Branching on symmetry in a 2-RDM bound: the π electrons of cyclopropenone with its C3–C4 bond stretched to 1.90 Å

Cyclopropenone (C₃H₂O, SMILES O=C1C=C1, with its heavy atoms numbered from the left), with its C3–C4 bond stretched from 1.35 to 1.90 Å. Bond lengths in Å: O–C2 1.19; C2–C3, C2–C4 1.43. We keep 4 electrons in 4 delocalized RHF/6-31G orbitals, named by their main parts, and freeze the other 24. Filled in the mean field: 1 = py(O) + p(C2) + p(C3) + p(C4), 2 = py(O) − p(C3) − p(C4). Empty: 3 = p(C3) − p(C4), 4 = py(O) − p(C2) + p(C3) + p(C4).

H = Σ h_pq E_pq + ½ Σ (pq|rs)(E_pq E_rs − δ_qr E_ps), where E_pq = a_p†a_q + b_p†b_q, and a and b annihilate up and down electrons. Our bounds are for this finite model, defined by these rounded integrals, with h_pq = h_qp, (pq|rs) = (qp|rs) = (rs|pq) and all others zero. All energies are in millihartree.
h11 = −1659, h22 = −1341, h33 = −1087, h44 = −1171, h12 = −111, h14 = 61, h24 = −137
(11|11) = 453, (11|22) = 370, (11|33) = 290, (11|44) = 453, (22|22) = 361, (22|33) = 333, (22|44) = 368, (33|33) = 448, (33|44) = 329, (44|44) = 488
(12|12) = 115, (13|13) = 29, (14|14) = 104, (23|23) = 93, (24|24) = 84, (34|34) = 50
(11|12) = 74, (11|14) = −26, (11|24) = 78, (22|12) = 37, (22|14) = 28, (22|24) = 32, (33|12) = −80, (33|14) = −8, (33|24) = −72, (44|12) = 36, (44|14) = −63, (44|24) = 52
(12|14) = 51, (12|24) = 91, (13|23) = −52, (13|34) = 36, (14|24) = 24, (23|34) = −66

We want a narrow window on the energy E of the lowest singlet. Does symmetry help more than further positivity conditions? The variational 2-RDM (two-electron reduced density matrix) lower bound, or bootstrap, is a semidefinite program. Its unknowns are the one- and two-body moments (expectation values), and it minimizes ⟨H⟩ under conditions that the true state meets. The moments that it finds, the minimizer, need not be those of any state. They can be taken real, and averaged over spin rotations and the changes of orbitals' signs that leave H unchanged. We start with the sum rules ⟨N⟩ = 4, ⟨E_pq N⟩ = 4⟨E_pq⟩ and ⟨S²⟩ = 0, and with ⟨O†O⟩ ≥ 0 for every O that removes two electrons (the P condition), adds two (Q) or moves one (G). Our plan from the start is to branch on a symmetry. In the first step we compare that with some cheap conditions, and then we set a target for the gap. At each later step we try further conditions, going on to larger ones, up to a limit, if none gains much. We shortlist them by their results, and from that list keep the cheapest that meets the target, or else the cheapest that gains at least half as much as the best.

For orbital 1, say, α1 = a1†a1, β1 = b1†b1, α1′ = 1 − α1, n1 = E11, m1 = 2 − n1, S1 is its spin, and z1, s1 and d1 project on zero, single and double occupation. A configuration lists the number of electrons in each orbital. The upper bound comes from a trial state, here the lowest singlet eigenvector, at −3992.398. Its main configurations, with their weights rounded down, are 2200 88.1%, 2020 6.5%, 1120 2.5%, 2101 0.82%, 0202 0.80%, 2002 0.41%. Numbers are computed in floating point unless they are called proved. Proved bounds are rounded outwards. Unproved energies and gains can be off by 1 in their last digit, as we round them so that they add up. Working uses the printed numbers, an expectation value given without working uses the unrounded moments, and a 0 may be a small number rounded.

Step 1. P, Q and G give −3994.328, which leaves a gap of 1.930. We show a few of the moments, rounded, in units of 10⁻⁴. We mostly pick ones that differ a lot from the trial state's, or that a test below depends on.
moment | meaning | trial state | minimizer
m1m2 | holes in orbital 1 times holes in orbital 2 | 365 | 656
m1n3 | holes in orbital 1 times electrons in orbital 3 | 643 | 937
m1n4 | holes in orbital 1 times electrons in orbital 4 | 463 | 642
m2n4 | holes in orbital 2 times electrons in orbital 4 | 373 | 621
n3n4 | electrons in orbital 3 times electrons in orbital 4 | 79 | 412
E42 | an electron from orbital 2 to orbital 4 | −1101 | −1039
E41² | a pair from orbital 1 to orbital 4 | −1867 | −2108
Against the trial state, the minimizer changes the terms of H that move no electrons by +3.08. Among the others, it saves most on moving a pair from orbital 1 to orbital 4 (−2.51), then an electron from orbital 2 to orbital 4 (−1.96), then a pair from orbital 2 to orbital 4 (−1.21).
With K = n3 + n4 electrons excited, ⟨K(K − 1)⟩/⟨K⟩ would be 1 for double excitations alone. It is 1.03 in the trial state and 1.30 in the minimizer, whose excitations come in larger bunches.

To find the numbered tests, we scan thousands of simple inequalities at the minimizer, and pick a few that it breaks, favouring short ones with a large estimated gain.

(1) An odd number of electrons in orbitals 1, 3 and 4 leaves a net spin. With Y = m1 − n3 − n4 + 1 and T = S1 − S3 + S4, Y + 2Tz is odd, so its square is at least 1, and averaging over rotations gives 3Y² + 4T² ≥ 3.
⟨Y²⟩ = ⟨1 + 3 m1 − n3 − n4 + 2 z1 + 2 d3 + 2 d4 − 2 m1n3 − 2 m1n4 + 2 n3n4⟩ = 10000 + 3(569) − 1945 − 464 + 2(177) + 2(964) + 2(193) − 2(937) − 2(642) + 2(412) = 9632
⟨T²⟩ = ⟨¾ s1 + ¾ s3 + ¾ s4 − 2 S1·S3 + 2 S1·S4 − 2 S3·S4⟩ = ¾(214) + ¾(17) + ¾(77) − 2(12) + 2(5) − 2(6) = 205
⟨3Y² + 4T² − 3⟩ = 3(9632) + 4(205) − 30000 = −284, which is impossible. The trial state gives 0.

Erdahl's T1 condition is ⟨O†O + OO†⟩ ≥ 0 for any sum O of products of three annihilators. The three-body terms cancel. T2 is like T1, but for products of a creator followed by two annihilators. Braces limit O to some orbitals. Three sets in braces give the orbitals for each of O's three factors. Doublet or quartet limits O to that spin. We can ask that a few orbitals have a positive reduced density matrix, with only the electron numbers and spins that the other orbitals can complete. Its higher moments are new unknowns, shared with any other condition on those orbitals.
A condition's cost is its number of Lagrange multipliers: one for an equation or inequality, and r(r + 1)/2 for each spin block with r rows, which makes 424 for P, Q and G. Its least eigenvalue is that of its matrix at the current minimizer, in the moments' units, with a row for each distinct product of operators. Its gain is the rise in the bound when we add it and solve again. A density matrix has a row for each allowed state. Higher moments are chosen to make the least eigenvalue as large as possible, even where kept conditions share them.
To search for good orbitals for a type of condition, we estimate the gains of many choices, solve with up to three of the most promising, and list the best. Other candidates may just take the orbitals of a numbered test. In all we solve with 12 conditions, and list 6.
condition | cost | least eigenvalue | gain
(1) alone | 1 | – | 0.127
quartet T2 on {1,2} | 3 | −15 | 0.172
(1) for every choice of orbitals | 12 | – | 0.170
density matrix of {1,2} | 15 | −3.6 | 0.216
doublet T1 on {1,4}{2,4}{2,4} | 21 | −41 | 1.526
T1 on {1,4}{2,4}{2,4} | 22 | −41 | 1.526

Now consider symmetry. Every term of H changes the number of electrons in {3} by an even amount, so an eigenstate can be taken to have a definite parity there, which is that of the number of singly occupied orbitals.
{3} is even in the trial state, which requires −s3 = 0. The minimizer has ⟨−s3⟩ = −17, which shows that it mixes in the other parity.

We can add the density matrix of such a set with both parities, or branch: solve once with only its even states and once with only its odd ones, and take the lower of the two bounds.
orbitals | both parities | even | odd | gain
{3} | −3994.328 | −3993.914 | −3815.303 | 0.414
As planned, we branch on {3}, which gains less than the best of the conditions above, even though we put a low cap on their cost. Adding all of T1 instead would gain 1.929 at a cost of 220. The odd branch is already above the trial state, so only the even one needs more work, and its gap is 1.516. We set a target of 0.15. From now on, a density matrix keeps only the states that can occur in that branch.

Step 2.
moment | meaning | trial state | minimizer
d4 | orbital 4 doubly occupied | 165 | 188
z1 | orbital 1 empty | 113 | 165
m1m2 | holes in orbital 1 times holes in orbital 2 | 365 | 601
n3n4 | electrons in orbital 3 times electrons in orbital 4 | 79 | 370
E42² | a pair from orbital 2 to orbital 4 | −1225 | −1447
⟨K(K − 1)⟩/⟨K⟩ is 1.28, against 1.03 in the trial state.

The negative eigenvalues of the whole T1 matrix, over spin orbitals, add up to −407 in those units, with most weight on products of the orbitals 124 (31%), 144 (12%), 233 (11%) and 234 (11%). Those of T2 add up to −2348, led by 3†14 (8%), 4†23 (8%), 2†23 (7%) and 2†14 (7%).

(2) The spin of orbital 2 can couple to orbital 1 only while that holds one electron, and S1·S2 is −¾ in a singlet and ¼ in a triplet. So S1·S2 ≥ −¾ s1.
⟨¾ s1 + S1·S2⟩ = ¾(224) + (−173) = −5, which is impossible. The trial state gives 1.

(3) This tests the amplitude for moving an electron from orbital 2 to orbital 4 with the T2 operators u = b4†a1a4, v = b1†a1a4 and w = b4†a1a2, writing (u,v) for ⟨u†v + vu†⟩.
(u,u) = ⟨α1α4β4′ + α1′α4′β4⟩ = ⟨½ n4 − d4 + ⅔ S1·S4⟩ = ½(454) − 188 + ⅔(5) ≈ 42
(v,v) = ⟨α1β1′α4 + α1′β1α4′⟩ = ⟨½ m1 − z1 + ⅔ S1·S4⟩ = ½(554) − 165 + ⅔(5) ≈ 115
(w,w) = ⟨α1α2β4′ + α1′α2′β4⟩ = ⟨1 − ½ m1 − ½ m2 − ½ n4 + ¼ m1m2 + ¼ m1n4 + ¼ m2n4 + ⅓ S1·S2 + ⅓ S1·S4 + ⅓ S2·S4⟩ = 10000 − ½(554) − ½(1801) − ½(454) + ¼(601) + ¼(608) + ¼(592) + ⅓(−173) + ⅓(5) + ⅓(−64) ≈ 8968
(u,v) = ⟨b4†b1α1′ − b4†b1α4⟩ = ⟨−½ E41n4 + ½ E41m1⟩ = −½(49) + ½(−83) = −66
(u,w) = ⟨a4†a2 − a4†a2α1′ − a4†a2β4⟩ = ⟨½ E42 − ½ E42n4 − ⅙ E42m1 − ⅙ E41E12⟩ = ½(−1054) − ½(113) − ⅙(79) − ⅙(59) = −606.5
(v,w) = ⟨−a4†b4†b1a2⟩ = ⟨−½ E41E42⟩ = −½(−658) = 329
For O = 17u + 6v + w, (O,O) = 289(42) + 36(115) + 8968 + 204(−66) + 34(−606.5) + 12(329) = −4891, which is impossible. The trial state gives 710.

We solve with 10 conditions, and list 8.
condition | cost | least eigenvalue | gain
(3) alone | 1 | – | 0.240
quartet T2 on {1,2} | 3 | −4.9 | 0.058
T1 on {1}{3}{4} | 4 | −7.2 | 0.045
(3) with any coefficients | 6 | −14 | 0.262
(2) for every choice of orbitals | 12 | – | 0.045
density matrix of {1,2} | 14 | −2.4 | 0.058
doublet T1 on {1,4}{2,4}{2,4} | 21 | −42 | 1.342
quartet T2 on {2,4}†{1,4}{2,4} | 21 | −40 | 1.019
We keep doublet T1 on {1,4}{2,4}{2,4}, and the gap falls to 0.174.

Step 3. The unit is now 10⁻⁵.
moment | meaning | trial state | minimizer
z2 | orbital 2 empty | 7133 | 7180
n3n4 | electrons in orbital 3 times electrons in orbital 4 | 788 | 1029
S1·S4 | spin correlation of orbital 1 and orbital 4 | −10 | 13
E41² | a pair from orbital 1 to orbital 4 | −18667 | −19034
E42m1 | an electron from orbital 2 to orbital 4, times holes in orbital 1 | 296 | 136

The negative eigenvalues of T1 add up to −815, led by 124 (36%), 233 (12%), 234 (12%) and 134 (10%). Those of T2 add up to −4057, led by 3†14 (10%), 4†34 (10%), 4†14 (8%) and 2†14 (7%).

(4) This tests the amplitude for moving an electron from orbital 1 to orbital 2 with the T2 operators u = b2†a1a2, v = b2†a1a4, w = b2†a2a4 and x = b1†a2a4.
(u,u) = ⟨α1α2β2′ + α1′α2′β2⟩ = ⟨½ m2 − z2 + ⅔ S1·S2⟩ = 466
(v,v) = ⟨α1β2′α4 + α1′β2α4′⟩ = ⟨½ m1 − ¼ m1m2 − ¼ m1n4 + ¼ m2n4 + ⅓ S1·S2 + ⅓ S1·S4 + ⅓ S2·S4⟩ = 477
(w,w) = ⟨α2β2′α4 + α2′β2α4′⟩ = ⟨½ m2 − z2 + ⅔ S2·S4⟩ = 1396
(x,x) = ⟨β1′α2α4 + β1α2′α4′⟩ = ⟨½ m2 − ¼ m1m2 + ¼ m1n4 − ¼ m2n4 + ⅓ S1·S2 + ⅓ S1·S4 + ⅓ S2·S4⟩ = 7388
(u,v) = ⟨−a4†a2α1′ + a4†a2β2′⟩ = ⟨½ E42m2 − ⅙ E42m1 − ⅙ E41E12⟩ = 513
(u,w) = ⟨a4†a1α2′ − a4†a1β2′⟩ = ⟨−⅙ E41m2 + ⅓ E42E21⟩ = −563
(u,x) = ⟨a4†b2†b1a1⟩ = ⟨½ E21E41⟩ = −1318
(v,w) = ⟨−a2†a1 + a2†a1β2′ + a2†a1α4⟩ = ⟨−½ E21 + ½ m2E21 + ⅙ E21n4 − ⅙ E41E24⟩ = −528
(v,x) = ⟨−a2†b2†b1a1⟩ = ⟨−½ E21²⟩ = −1170
(w,x) = ⟨b2†b1α2′ − b2†b1α4⟩ = ⟨½ m2E21 − ⅓ E21n4 − ⅙ E41E24⟩ = 3197
For O = 9u − 8v − 4w + 2x, (O,O) = 81(466) + 64(477) + 16(1396) + 4(7388) − 144(513) − 72(−563) + 36(−1318) + 64(−528) − 32(−1170) − 16(3197) = −8126, which is impossible. The trial state gives 164.

We solve with 14 conditions, and list 7.
condition | cost | least eigenvalue | gain
(4) alone | 1 | – | 0.062
quartet T2 on {2,4}†{1}{4} | 3 | −42 | 0.039
T1 on {1,2} | 3 | 88415 | 0.000
quartet T2 on {1,2} | 3 | −13 | 0.009
T1 on {2}{3}{2,4} | 7 | −56 | 0.039
(4) with any coefficients | 10 | −50 | 0.066
quartet T2 on {2,4}†{1,4}{2,4} | 21 | −65 | 0.069
We keep (4) alone, and the gap falls to 0.112.

T2′ extends T2 by letting each of its two squares add its own single annihilators, on any of the same orbitals, to O.
That meets the target. Without branching, the same additions and the density matrix of {3} with both parities would leave 0.349. For comparison, the even branch would leave 0.000 with all of T1 at a cost of 220, or 0.000 with all of T2′ at a cost of 2928.

For the conditions that we kept, the Lagrange multipliers write H as a constant plus terms with nonnegative expectation values (a sum-of-squares certificate, too long to print). Rounding them and the trial state, checking in exact arithmetic and rounding the result outwards proves that the odd branch is at least −3815.304, and that −3992.511 ≤ E ≤ −3992.398.
Evaluating the certificate in the trial state shows where the remaining gap is, rounded so as to add up: 0.030 in P, 0.015 in Q, 0.064 in G, 0.001 in doublet T1 on {1,4}{2,4}{2,4} and 0.002 in (4). The other condition has under 0.001.